The critical coupling of a confined well on the line

(a) A particle on the line is kept in |x| < 1, with ψ = 0 at |x| = 1. It has H = p² − λv, with ħ = 1 and v = 1 + 3|x|. Enclose the coupling λ₁ above which it has a negative level.
(b) As in (a), with v = 1 + 3|x|³.

Bounds are rounded outwards (lower ones down, upper ones up), and β is rounded up. Gaps and percentages come from the rounded numbers as printed.

(a) The lowest state f is even, so work on 0 < x < 1. The wall sets f(1) = 0. Let G invert f ↦ −f″; here Gxⁿ = (1 − xⁿ⁺²)/((n + 1)(n + 2)). Then 1/λ₁ is the top eigenvalue of the positive Birman–Schwinger operator K = Gv. The trace of K is (Gv)(0) = 1/2 + 1/2 = 1, so λ₁ ≥ 1.

For f > 0 and g = Kf, −g″ = vf, so Barta's inequality and the Rayleigh quotient of g give inf f/g ≤ λ₁ ≤ ∫vfg/∫vg². Integrals use ∫xⁿ = 1/(n + 1) with the weight.

With f = 1, vf = 1 + 3x and g = (1/2)h, where h = 2 − x² − x³.
  (1 − x)(2 + 2x + x²)(f/g − 1) = x² + x³ ≥ 0
  ∫vfh = 2 + 3 − 1/3 − 1 − 3/5 = 46/15
  ∫vh² = 4 + 6 − 4/3 − 4 − 11/5 + 5/6 + 1 + 3/8 = 187/40
So λ₁ ≥ 1 and λ₁ ≤ 2·(46/15)/(187/40) = 736/561 < 1.31195.

With f = 2 − x² − x³, vf = 2 + 6x − x² − 4x³ − 3x⁴ and g = (1/60)h, where h = 97 − 60x² − 60x³ + 5x⁴ + 12x⁵ + 6x⁶.
  (97 + 97x + 37x² − 23x³ − 18x⁴ − 6x⁵)(f/g − 120/97) = 1380x²/97 + 2760x³/97 + 2160x⁴/97 + 720x⁵/97 ≥ 0
  ∫vfh = 194 + 291 − 217/3 − 217 − 581/5 + 59 + 499/7 + 23 − 23/3 − 6 − 18/11 = 83718/385
  ∫vh² = 9409 + 28227/2 − 3880 − 11640 − 6070 + 3873 + 32748/7 + 2613/2 − 8255/9 − 1401/2 − 1596/11 + 63 + 36 + 54/7 = 2006569/198
So λ₁ ≥ 120/97 > 1.23711 and λ₁ ≤ 60·(83718/385)/(2006569/198) < 1.28743.

By the trace, K's other eigenvalues are at most 1 − 14045983/18083088 ≤ 0.23 = β. This f has ∫vf² = 4 + 6 − 4/3 − 4 − 11/5 + 5/6 + 1 + 3/8 = 187/40, and Temple's inequality for K gives λ₁ ≥ (∫vfg − β∫vf²)/(∫vg² − β∫vfg) = (13953/3850 − 0.23·(187/40))/(2006569/712800 − 0.23·(13953/3850)) > 1.28635.

So 1.28635 ≤ λ₁ ≤ 1.28743, a gap of 0.084% of λ₁ itself. Numerically (uncertified) λ₁ ≈ 1.287047. On the same scale the lower bounds 1.00000, 1.00000, 1.23711 and 1.28635 miss it by 22%, 22%, 3.9% and 0.054%, and the upper bounds 1.31195 and 1.28743 by 1.9% and 0.030%.

(b) The trace of K is (Gv)(0) = 1/2 + 3/20 = 13/20, so λ₁ ≥ 20/13 > 1.538.

With f = 1, vf = 1 + 3x³ and g = (1/20)h, where h = 13 − 10x² − 3x⁵.
  (1 − x)(13 + 13x + 3x² + 3x³ + 3x⁴)(f/g − 20/13) = 200x²/13 + 60x⁵/13 ≥ 0
  ∫vfh = 13 − 10/3 + 39/4 − 11/2 − 1 = 155/12
  ∫vh² = 169 − 260/3 + 507/4 + 20 − 143 + 45 − 26 + 189/11 + 27/14 = 114755/924
So λ₁ ≥ 20/13 > 1.538 and λ₁ ≤ 20·(155/12)/(114755/924) = 47740/22951 < 2.081.

By the trace, K's other eigenvalues are at most 13/20 − 22951/47740 ≤ 0.17 = β. This f has ∫vf² = 1 + 3/4 = 7/4, and Temple's inequality for K gives λ₁ ≥ (∫vfg − β∫vf²)/(∫vg² − β∫vfg) = (31/48 − 0.17·(7/4))/(22951/73920 − 0.17·(31/48)) = 847/488 > 1.735.

So 1.735 ≤ λ₁ ≤ 2.081, a gap of 17% of λ₁ itself. Numerically (uncertified) λ₁ ≈ 2.0240. On the same scale the lower bounds 1.538, 1.538 and 1.735 miss it by 24%, 24% and 14%, and the upper by 2.8%.